Three-index conditions on a few orbitals: 1,3,4-thiadiazole (C₂H₂N₂S) with C1–H1 at 1.6 Å, (8e, 8o)

The model geometry is planar C2v, with these bond lengths in Å: C1–N1, C2–N2 1.28; each C–S 1.74; N1–N2 1.32; C1–H1, C2–H2 1.07. Angles: C2–S–C1 85°, H1–C1–S 122°. From there C1–H1 is set to 1.6 Å, the pieces moving rigidly. H is the Coulomb Hamiltonian of 8 electrons in the 8 natural orbitals of a ¹A′ CASSCF/6-31G solution, with 18 inner orbitals (16 a′, 2 a″) kept full. This finite model is defined by its integrals in double precision, and its lower bounds say nothing about the continuum.

Orbitals (Cs labels; main atomic weights):
1 (a′): σ(C1–S); S 3p 52%, C1 2p 29%
2 (a″): π(C–N, N–N); N1 2p 38%, N2 2p 38%
3 (a′): σ(C1–H1); H1 1s 44%, C1 2p 38%
4 (a″): π(C–N); C1 2p 34%, C2 2p 30%, N2 2p 18%
5 (a″): π*(C–N, C–S); C1 2p 36%, C2 2p 28%, N1 2p 15%
6 (a′): σ*(C1–H1); H1 1s 54%, C1 2p 25%
7 (a″): π*(C–N, N–N); N2 2p 36%, N1 2p 29%, C2 2p 21%
8 (a′): σ*(C1–S); S 3p 39%, C1 2p 37%

The determinant Φ with occupations |22220000⟩ lies at −583.0031 hartree. E is H's lowest singlet eigenvalue, in millihartree (mEh) from there, and −E will be called the correlation energy. On which orbitals must T1 and T2′ be imposed to mend the DQG lower bound?

Energy bounds are rounded outwards (lower ones down, upper ones up). The gaps and percentages that follow come from the printed numbers.

⟨H⟩ is linear in the one- and two-electron density matrices (the moments), so its minimum under conditions that every state obeys is a lower bound, here certified in interval arithmetic. The minimizing moments are called the optimum. With annihilators a, occupations n = a†a and their total N, ⟨B†B⟩ ≥ 0 for any linear combination B of monomials aa (D), a†a† (Q) or a†a (G). For aaa (T1) or a†aa (T2), the three-electron terms cancel in ⟨B†B + BB†⟩ ≥ 0. T2′ is ⟨B†B + CC†⟩ ≥ 0, where C is of type a†aa and B adds single annihilators to it. The moments are spin-invariant, and obey the sum rules ⟨X(N − 8)⟩ = ⟨XS_z⟩ = 0 for X = 1 or a†a.

Full CI (900 ¹A′ functions) gives a state Ψ with the leading weights |22220000⟩ 0.867, |22020200⟩ 0.033, |21211010⟩ 0.031, |22202000⟩ 0.020, |20220020⟩ 0.0093, |22200020⟩ 0.0074 and occupations 1.973, 1.935, 1.918, 1.896, 0.095, 0.083, 0.074, 0.026. Ψ proves E ≤ −127.992 and is numerically exact, so a lower bound's gap to that is its own slack. DQG gives E ≥ −142.41 in 0.2 s, a gap of 14.418 mEh, or 11% of the correlation energy.

Restricted to k orbitals, T1 and T2′ are matrices with one row for each operator, or k(2k² − k + 1) spin-adapted rows. The DQG optimum, with (uncertified) occupations 1.966, 1.925, 1.912, 1.888, 0.107, 0.089, 0.079, 0.033, violates them by over 10⁻⁵ on 9 of the 28 pairs, 52 of the 56 triples and 70 of the 70 quadruples of orbitals. An eigenvalue is the least value of a condition's mean square over B with coefficients of norm 1. Each line below adds the conditions on one of the most violated sets to DQG, or on all sets of a size at once, as separate matrices.
orbitals | rows | lowest eigenvalue | E ≥ | DQG gap closed
{2,7} | 14 | −0.0095 | −141.86 | 3.8%
{4,5} | 14 | −0.0037 | −142.39 | 0.1%
{2,4,7} | 48 | −0.010 | −140.59 | 13%
{2,5,7} | 48 | −0.0099 | −141.04 | 9.5%
{1,2,7} | 48 | −0.0096 | −141.85 | 3.9%
{2,4,5,7} | 116 | −0.013 | −138.76 | 25%
{1,4,5,8} | 116 | −0.013 | −141.73 | 4.7%
{2,3,7,8} | 116 | −0.010 | −141.80 | 4.2%
{2,4,6,7} | 116 | −0.010 | −140.46 | 14%
all pairs | 392 | – | −141.78 | 4.4%
all triples | 2688 | – | −139.52 | 20%
all quadruples | 8120 | – | −136.42 | 42%

Now grow the best of those quadruples, 2 [π(C–N, N–N)], 4 [π(C–N)], 5 [π*(C–N, C–S)] and 7 [π*(C–N, N–N)], by adding each time the orbital that exposes the lowest eigenvalue. The DQG optimum violates T1 on the set. For B = a₇↑a₄↑a₂↑ (braces are anticommutators), {B†, B} = n₂↑n₄↑n₇↑ + (1−n₂↑)(1−n₄↑)(1−n₇↑) = 1 − n₂↑ − n₄↑ − n₇↑ + n₂↑n₄↑ + n₂↑n₇↑ + n₄↑n₇↑ has the mean 0.001 in Ψ, but −0.006 in that optimum.
The DQG optimum violates T2′ on the set. Take B₁ = a†₇↓a₅↑a₂↑ and B₂ = a†₇↓a₇↑a₄↑.
rounded mean of | Ψ | DQG
{B₁†, B₁} = n₂↑n₅↑(1−n₇↓) + (1−n₂↑)(1−n₅↑)n₇↓ = n₇↓ + n₂↑n₅↑ − n₂↑n₇↓ − n₅↑n₇↓ | 0.036 | 0.037
{B₂†, B₂} = n₄↑n₇↑(1−n₇↓) + (1−n₄↑)(1−n₇↑)n₇↓ | 0.010 | −0.002
{B₁†, B₂} = [(1−n₇↓) + n₇↓]a†₂↑a†₅↑a₇↑a₄↑ = a†₂↑a†₅↑a₇↑a₄↑ | −0.017 | −0.015
The last column's −0.002 for B₂ is already impossible, and the cross term makes it worse. For B = B₁ + 2B₂, ⟨B†B + BB†⟩ = 0.037 − 4×0.002 − 4×0.015 = −0.031, against 0.008 in Ψ. With 116 rows on {2,4,5,7} (0.4 s), E ≥ −138.76: 25% of the DQG gap is closed.

Adding orbital 1, 3, 6 or 8 would expose an eigenvalue of −0.014, −0.0085, −0.0061 or −0.011, so 1 [σ(C1–S)] is next. The previous optimum violates T1 on the enlarged set. Take B₁ = a₂↓a₂↑a₁↑, B₂ = a₄↓a₄↑a₁↑, B₃ = a₅↓a₅↑a₁↑ and B₄ = a₇↓a₇↑a₁↑.
rounded mean of | Ψ | optimum
{B₁†, B₁} = n₁↑n₂↑n₂↓ + (1−n₁↑)(1−n₂↑)(1−n₂↓) = 1 − n₁↑ − n₂↑ − n₂↓ + n₁↑n₂↑ + n₁↑n₂↓ + n₂↑n₂↓ | 0.93751 | 0.94663
{B₂†, B₂} = n₁↑n₄↑n₄↓ + (1−n₁↑)(1−n₄↑)(1−n₄↓) | 0.91651 | 0.92411
{B₃†, B₃} = n₁↑n₅↑n₅↓ + (1−n₁↑)(1−n₅↑)(1−n₅↓) | 0.03574 | 0.03414
{B₄†, B₄} = n₁↑n₇↑n₇↓ + (1−n₁↑)(1−n₇↑)(1−n₇↓) | 0.03186 | 0.02018
{B₁†, B₂} = [n₁↑ + (1−n₁↑)]a†₂↑a†₂↓a₄↓a₄↑ = a†₂↑a†₂↓a₄↓a₄↑ | 0.01697 | 0.01733
{B₁†, B₃} = [n₁↑ + (1−n₁↑)]a†₂↑a†₂↓a₅↓a₅↑ = a†₂↑a†₂↓a₅↓a₅↑ | −0.05792 | −0.05955
{B₁†, B₄} = [n₁↑ + (1−n₁↑)]a†₂↑a†₂↓a₇↓a₇↑ = a†₂↑a†₂↓a₇↓a₇↑ | −0.10052 | −0.10869
{B₂†, B₃} = [n₁↑ + (1−n₁↑)]a†₄↑a†₄↓a₅↓a₅↑ = a†₄↑a†₄↓a₅↓a₅↑ | −0.14196 | −0.15089
{B₂†, B₄} = [n₁↑ + (1−n₁↑)]a†₄↑a†₄↓a₇↓a₇↑ = a†₄↑a†₄↓a₇↓a₇↑ | −0.08628 | −0.08535
{B₃†, B₄} = [n₁↑ + (1−n₁↑)]a†₅↑a†₅↓a₇↓a₇↑ = a†₅↑a†₅↓a₇↓a₇↑ | 0.01807 | 0.01805
For B = B₁ + B₂ + 2B₃ + 7B₄, the last column gives ⟨B†B + BB†⟩ = 0.94663 + 0.92411 + 4×0.03414 + 49×0.02018 + 2×0.01733 − 4×0.05955 − 14×0.10869 − 4×0.15089 − 14×0.08535 + 28×0.01805 = −0.02214, against 0.68330 in Ψ.
The previous optimum violates T2′ on the enlarged set. Take B₁ = a†₅↓a₅↑a₄↑, B₂ = a†₇↓a₇↑a₄↑ and B₃ = a†₁↓a₄↑a₁↑.
rounded mean of | Ψ | optimum
{B₁†, B₁} = n₄↑n₅↑(1−n₅↓) + (1−n₄↑)(1−n₅↑)n₅↓ = n₅↓ + n₄↑n₅↑ − n₄↑n₅↓ − n₅↑n₅↓ | 0.0242 | 0.0224
{B₂†, B₂} = n₄↑n₇↑(1−n₇↓) + (1−n₄↑)(1−n₇↑)n₇↓ | 0.0103 | 0.0088
{B₃†, B₃} = n₁↑(1−n₁↓)n₄↑ + (1−n₁↑)n₁↓(1−n₄↑) | 0.0026 | 0.0006
{B₁†, B₂} = [n₄↑ + (1−n₄↑)]a†₅↑a†₇↓a₇↑a₅↓ = a†₅↑a†₇↓a₇↑a₅↓ | −0.0141 | −0.0139
{B₁†, B₃} = −[n₄↑ + (1−n₄↑)]a†₁↓a†₅↑a₅↓a₁↑ = −a†₁↓a†₅↑a₅↓a₁↑ | −0.0007 | −0.0010
{B₂†, B₃} = −[n₄↑ + (1−n₄↑)]a†₁↓a†₇↑a₇↓a₁↑ = −a†₁↓a†₇↑a₇↓a₁↑ | 0.0000 | −0.0015
For B = B₁ + 2B₂ + 2B₃, the last column gives ⟨B†B + BB†⟩ = 0.0224 + 4×0.0088 + 4×0.0006 − 4×0.0139 − 4×0.0010 − 8×0.0015 = −0.0116, against 0.0166 in Ψ. With 230 rows on {1,2,4,5,7} (0.4 s), E ≥ −138.43: 28% of the DQG gap is closed.

Adding orbital 3, 6 or 8 would expose an eigenvalue of −0.016, −0.013 or −0.0078, so 3 [σ(C1–H1)] is next. The previous optimum violates T1 on the enlarged set. Take B₁ = a₇↓a₃↑a₂↑, B₂ = a₅↓a₄↑a₁↑ and B₃ = a₅↓a₄↑a₃↑, with {B₁†, B₂} = 0.
rounded mean of | Ψ | optimum
{B₁†, B₁} = n₂↑n₃↑n₇↓ + (1−n₂↑)(1−n₃↑)(1−n₇↓) = 1 − n₂↑ − n₃↑ − n₇↓ + n₂↑n₃↑ + n₂↑n₇↓ + n₃↑n₇↓ | 0.0143 | 0.0127
{B₂†, B₂} = n₁↑n₄↑n₅↓ + (1−n₁↑)(1−n₄↑)(1−n₅↓) | 0.0119 | 0.0091
{B₃†, B₃} = n₃↑n₄↑n₅↓ + (1−n₃↑)(1−n₄↑)(1−n₅↓) | 0.0120 | 0.0086
{B₁†, B₃} = −[n₃↑ + (1−n₃↑)]a†₂↑a†₇↓a₅↓a₄↑ = −a†₂↑a†₇↓a₅↓a₄↑ | 0.0101 | 0.0093
{B₂†, B₃} = [n₄↑n₅↓ − (1−n₄↑)(1−n₅↓)]a†₁↑a₃↑ = −(1 − n₄↑ − n₅↓)a†₁↑a₃↑ | 0.0005 | 0.0063
For B = B₁ + B₂ − 2B₃, the last column gives ⟨B†B + BB†⟩ = 0.0127 + 0.0091 + 4×0.0086 − 4×0.0093 − 4×0.0063 = −0.0062, against 0.0318 in Ψ.
The previous optimum violates T2′ on the enlarged set. Take B₁ = n₃↑a₅↑, B₂ = n₃↓a₅↑ and B₃ = a†₃↓a₅↓a₃↑.
rounded mean of | Ψ | optimum
{B₁†, B₁} = n₃↑n₅↑ + n₃↑(1−n₅↑) = n₃↑ | 0.9588 | 0.9560
{B₂†, B₂} = n₃↓n₅↑ + n₃↓(1−n₅↑) | 0.9588 | 0.9560
{B₃†, B₃} = n₃↑(1−n₃↓)n₅↓ + (1−n₃↑)n₃↓(1−n₅↓) | 0.0044 | −0.0006
{B₁†, B₂} = n₃↑n₃↓n₅↑ + n₃↑n₃↓(1−n₅↑) = n₃↑n₃↓ | 0.9543 | 0.9546
{B₁†, B₃} = −a†₃↓a₅↓a₃↑a†₃↑a†₅↑a₃↑ = a†₃↓a†₅↑a₅↓a₃↑ | 0.0001 | 0.0021
{B₂†, B₃} = −a†₃↓a†₅↑a₃↓a†₃↓a₅↓a₃↑ = −a†₃↓a†₅↑a₅↓a₃↑ | −0.0001 | −0.0021
The last column's −0.0006 for B₃ is already impossible, and the cross terms make it worse. For B = B₁ − B₂ − 2B₃, ⟨B†B + BB†⟩ = 0.9560 + 0.9560 − 4×0.0006 − 2×0.9546 − 4×0.0021 − 4×0.0021 = −0.0164, against 0.0258 in Ψ. With 402 rows on {1,2,3,4,5,7} (0.6 s), E ≥ −136.82: 39% of the DQG gap is closed.

Adding orbital 6 or 8 would expose an eigenvalue of −0.015 or −0.0079, so 6 [σ*(C1–H1)] is next. With 644 rows on {1,2,3,4,5,6,7} (1.7 s), E ≥ −133.26: 63% of the DQG gap is closed.

Orbital 8 [σ*(C1–S)] comes last. With 968 rows on {1,2,3,4,5,6,7,8} (4.0 s), E ≥ −128.493: 97% of the DQG gap is closed, and 0.501 mEh (0.39% of the correlation energy) is left.

Leaving one orbital out loses part of the full gain, from DQG to T1 and T2′ on all orbitals:
orbital | occupation in Ψ | E ≥ | share of the full gain lost
1 [σ(C1–S)] | 1.973 | −134.08 | 40%
2 [π(C–N, N–N)] | 1.935 | −133.93 | 39%
3 [σ(C1–H1)] | 1.918 | −134.92 | 46%
4 [π(C–N)] | 1.896 | −135.77 | 52%
5 [π*(C–N, C–S)] | 0.095 | −135.54 | 51%
6 [σ*(C1–H1)] | 0.083 | −134.34 | 42%
7 [π*(C–N, N–N)] | 0.074 | −134.39 | 42%
8 [σ*(C1–S)] | 0.026 | −133.26 | 34%

So 7 of the 8 orbitals, with 67% of the rows, bring 66% of what all 8 gain.